Lowest level of a polyomino of 17 squares with repulsive walls

· · A · · · ·
· · B C D · ·
· · E F G H I
J K L M N O ·
· · P Q · · ·

In the union of these 17 unit squares, a particle has the energy ∫|∇ψ|² + ∮αψ², so that ∂ψ/∂n + αψ = 0 on the boundary. Here α = 0.5 on every wall. Bound the lowest eigenvalue λ, in the continuum. Which shared edges matter most to the lower bound?

Bounds are rounded outwards (lower ones down, upper ones up). Gaps and losses come from the printed bounds.

A constant ψ gives λ ≤ (0.5×24)/17 = 12/17. Along a straight run of squares, the energy per unit probability is at least the lowest level of an interval with the same length and end coefficients.

direction | runs | length | α at the ends | level ≥
along x | A | 1 | 0.5, 0.5 | 0.9219
along x | BCD | 3 | 0.5, 0.5 | 0.2644
along x | EFGHI | 5 | 0.5, 0.5 | 0.1386
along x | JKLMNO | 6 | 0.5, 0.5 | 0.1085
along x | PQ | 2 | 0.5, 0.5 | 0.4267
along y | ABELP | 5 | 0.5, 0.5 | 0.1386
along y | CFMQ | 4 | 0.5, 0.5 | 0.1850
along y | DGN | 3 | 0.5, 0.5 | 0.2644
along y | HO | 2 | 0.5, 0.5 | 0.4267
along y | I, J, K | 1 | 0.5, 0.5 | 0.9219

No square's two runs are cheaper than L's, so slicing gives λ ≥ 0.2471.

From above, try a piecewise bilinear ψ with these corner values:

 ·  ·  6  5  ·  ·  ·  ·
 ·  ·  9 11 12  9  ·  ·
 ·  · 12 16 17 13  8  5
 3  6 12 17 18 15 10  5
 3  6 11 15 14 11  8  ·
 ·  ·  8 10  8  ·  ·  ·

Summed over A to Q, ∫|∇ψ|² = (132 + 154 + 156 + 196 + 124 + 12 + 88 + 174 + 106 + 54 + 184 + 136 + 58 + 150 + 154 + 154 + 196)/6 = 1114/3 and ∫ψ² = (2226 + 5260 + 7134 + 5950 + 7372 + 10410 + 8974 + 4848 + 1816 + 756 + 2848 + 6874 + 9244 + 7644 + 4432 + 4432 + 5068)/36 = 23822/9. The integral of ψ² is 1930 where α = 0.5. So λ ≤ 12027/23822 ≤ 0.5049.

Hersch's method gives each shared edge its own number p, and adds p∫ψ² over that edge to the energy on one side and −p∫ψ² on the other, which changes nothing in total. Each square then separates into intervals with these Robin coefficients at their ends (α at walls), and λ is at least the lowest square's level. The table gives each interval's two coefficients and its ground state, with rounded constants and coordinates measured within the square, and adds up the exact levels, each rounded down.

square | x ends: ground state | y ends: ground state | level ≥
A | (0.5, 0.5): cos(0.960x − 0.48) | (−0.615, 0.5): cosh(0.662(1−y) + 0.98) | 0.9219 − 0.4389 = 0.4830
B | (0.5, −0.185): cos(0.448x − 0.84) | (−0.181, 0.615): cos(0.530y + 0.33) | 0.2010 + 0.2812 = 0.4822
C | (0.185, 0.096): cos(0.522x − 0.34) | (−0.178, 0.5): cos(0.458y + 0.37) | 0.2727 + 0.2101 = 0.4828
D | (−0.096, 0.5): cos(0.559x + 0.17) | (−0.209, 0.5): cos(0.412y + 0.47) | 0.3129 + 0.1698 = 0.4827
E | (0.5, −0.164): cos(0.478x − 0.81) | (0.081, 0.181): cos(0.504y − 0.16) | 0.2280 + 0.2540 = 0.4820
F | (0.164, 0.087): cos(0.494x − 0.32) | (0.067, 0.178): cos(0.487y − 0.14) | 0.2444 + 0.2372 = 0.4816
G | (−0.087, 0.361): cos(0.471x + 0.18) | (0.062, 0.209): cos(0.510y − 0.12) | 0.2220 + 0.2600 = 0.4820
H | (−0.361, 0.615): sin(0.172(1−x) + 0.27) | (0.023, 0.5): cos(0.673y − 0.034) | 0.0294 + 0.4530 = 0.4824
I | (−0.615, 0.5): cosh(0.662(1−x) + 0.98) | (0.5, 0.5): cos(0.960y − 0.48) | −0.4389 + 0.9219 = 0.4830
J | (0.5, −0.615): cosh(0.662x + 0.98) | (0.5, 0.5): cos(0.960y − 0.48) | −0.4389 + 0.9219 = 0.4830
K | (0.615, −0.65): cosh(0.663x + 1.6) | (0.5, 0.5): cos(0.960y − 0.48) | −0.4398 + 0.9219 = 0.4821
L | (0.65, −0.129): cos(0.609x − 0.82) | (0.214, −0.081): cos(0.333y − 0.57) | 0.3710 + 0.1107 = 0.4817
M | (0.129, 0.109): cos(0.483x − 0.26) | (0.365, −0.067): cos(0.498y − 0.63) | 0.2332 + 0.2484 = 0.4816
N | (−0.109, 0.274): cos(0.358x + 0.30) | (0.5, −0.062): cos(0.595y − 0.70) | 0.1280 + 0.3540 = 0.4820
O | (−0.274, 0.5): sin(0.288(1−x) + 0.52) | (0.5, −0.023): cos(0.633y − 0.67) | 0.0827 + 0.4001 = 0.4828
P | (0.5, −0.091): cos(0.565x − 0.72) | (0.5, −0.214): cos(0.404y − 0.89) | 0.3190 + 0.1632 = 0.4822
Q | (0.091, 0.5): cos(0.727x − 0.12) | (0.5, −0.365): sinh(0.213y + 0.46) | 0.5285 − 0.0455 = 0.4830

Hence λ ≥ 0.4816, set by F and M. Subdividing tightens this. Each row below uses the optimal p on its grid for the lower bound, and Rayleigh–Ritz with piecewise biquadratic functions for the upper one. Graded parts grow as 1:3:5:… from both ends.

parts per side | numbers p | functions | lower | upper | gap/upper | time
1 | 22 | 93 | 0.4822 | 0.4851 | 0.60% | 10 ms
2 equal | 112 | 321 | 0.4834 | 0.4848 | 0.29% | 20 ms
4 graded | 496 | 1185 | 0.48416 | 0.48453 | 0.076% | 50 ms
8 graded | 2080 | 4545 | 0.484395 | 0.484490 | 0.020% | 0.2 s
16 graded | 8512 | 17793 | 0.484460 | 0.484485 | 0.0052% | 0.9 s

The undivided squares give 0.4822 with optimal p. Here one edge at a time is held at p = 0, a plain Neumann cut, and the others are re-optimized.

edge | size of its best p | λ ≥ | loss
K–L | 0.65 | 0.4357 | 0.0465
A–B | 0.62 | 0.4470 | 0.0352
H–I | 0.62 | 0.4530 | 0.0292
M–Q | 0.37 | 0.4633 | 0.0189
G–H | 0.36 | 0.4644 | 0.0178
J–K | 0.62 | 0.4684 | 0.0138
N–O | 0.27 | 0.4726 | 0.0096
D–G | 0.21 | 0.4750 | 0.0072
L–P | 0.21 | 0.4768 | 0.0054
C–F | 0.18 | 0.4773 | 0.0049
B–C or B–E | 0.18 | 0.4774 | 0.0048
E–F | 0.16 | 0.4780 | 0.0042
M–N | 0.11 | 0.4798 | 0.0024
L–M | 0.13 | 0.4799 | 0.0023

No other edge costs more than the last row.